Young-diagram inequalities for an SU(4) strip with five sites, one triangle and one pendant site per cell

For each n ∈ ℤ, the sites aₙ, bₙ, cₙ, dₙ and fₙ have four states (colours), P swaps two sites, and

H = Σₙ [3 [P(aₙ, bₙ) + P(bₙ, cₙ) + P(cₙ, dₙ) + P(dₙ, aₙ₊₁)] − 2 [P(aₙ, cₙ) + P(dₙ, fₙ)]].

Bound the ground-state energy per cell, e, in exact rationals.

Bounds and percentage ranges are rounded outwards (lower ends down, upper ends up). The gap and percentages come from the printed bounds.

Averaged over n, let x = ⟨P(aₙ, bₙ) + P(bₙ, cₙ)⟩/2, y = ⟨P(aₙ, cₙ)⟩, z = ⟨P(cₙ, dₙ) + P(dₙ, aₙ₊₁)⟩/2 and u = ⟨P(dₙ, fₙ)⟩, so that e = 6x − 2y + 6z − 2u. A block here is two groups of sites, with one coupling inside each and one between them. The sum P(A) of all swaps in a group equals Σ(column − row) over the boxes of its Young diagram, which has at most four rows and is written by row lengths. The swaps across are P(A; B) = P(A ∪ B) − P(A) − P(B), and α⊗β → γ gives the diagrams of A, B and A ∪ B. A block's lowest level, averaged over its images under the lattice's symmetries, is a linear inequality on the means, and a linear program combines these.

Single bonds give x ≥ −1, y ≤ 1, z ≥ −1 and u ≤ 1, so e ≥ −6 − 2 − 6 − 2 = −16.

Blocks of three sites:
- 2P(a₁, c₁; b₁) − P(a₁, c₁) is least for [11]⊗[1] → [111], at 2(−3 + 1) − (−1) = −3, tied with [2]⊗[1] → [21], so 4x − y ≥ −3 (the last optimum had −5).
Then e = (3/2)(4x − y) − (1/2)y + 6z − 2u ≥ −9/2 − 1/2 − 6 − 2 = −13. An optimal point is x = −1/2, y = 1, z = −1, u = 1. Such blocks of four, five or six gain nothing in x, y, z and u alone.

All two-group blocks of up to six among seven consecutive sites (ordered a₁, b₁, c₁, d₁, f₁, a₂, …), with 19 unknowns, stay at −13.

From above, take products of antisymmetrized blocks. A swap is −1 inside one, and between blocks its mean is the chance of equal colours. Periods of 1 and 2 cells were searched.
- Single sites, repeated every cell: give colour 1 to a₁, c₁ and colour 2 to b₁, d₁, f₁. Then x = 0, y = 1, z = 0 and u = 1, so e ≤ −4.
- Pairs, repeated every cell: antisymmetrize a₁b₁ in colours {1, 2} and c₁d₁ in colours {3, 4}; give colour 3 to f₁. Then x = (−1 + 0)/2 = −1/2, y = 0, z = (−1 + 0)/2 = −1/2 and u = 1/2, so e ≤ −7.
- Up to four sites, repeated every cell: antisymmetrize b₁c₁d₁a₂ in a singlet; give colour 1 to f₁. Then x = (1/4 − 1)/2 = −3/8, y = 1/4, z = −1 and u = 1/4, so e ≤ −37/4 = −9.25.

Numerically, weighted clusters of 8 sites certify e ≥ −11.561 (0.7 s for the best cluster tried), and a matrix-product state of bond dimension 32 certifies e ≤ −11.212 (3 s). The gap between the rational bounds −13 and −37/4 is 3.75, about 28% of the best upper bound's depth below the infinite-temperature energy of 2. By the numerical bounds, the rational lower bound's own error is 38 to 48% of that gap.

The matrix-product state has x = −0.6002, y = 0.4960, z = −0.8836 and u = 0.6588 (uncertified). Its excess over −13 is the sum of each inequality's slack times its multiplier:

inequality | slack | multiplier | product
4x − y ≥ −3 | 0.1032 | 3/2 | 0.1548
y ≤ 1 | 0.5040 | 1/2 | 0.2520
z ≥ −1 | 0.1164 | 6 | 0.6984
u ≤ 1 | 0.3412 | 2 | 0.6824

These products, from the rounded means, add up to 1.7876.

With coupling J on the y and u bonds, e = 6x + Jy + 6z + Ju. The inequalities above give:

J | optimal x, y, z, u | e ≥
−12 to −3/2 | −1/2, 1, −1, 1 | −9 + 2J
−3/2 to 0 | −1, −1, −1, 1 | −12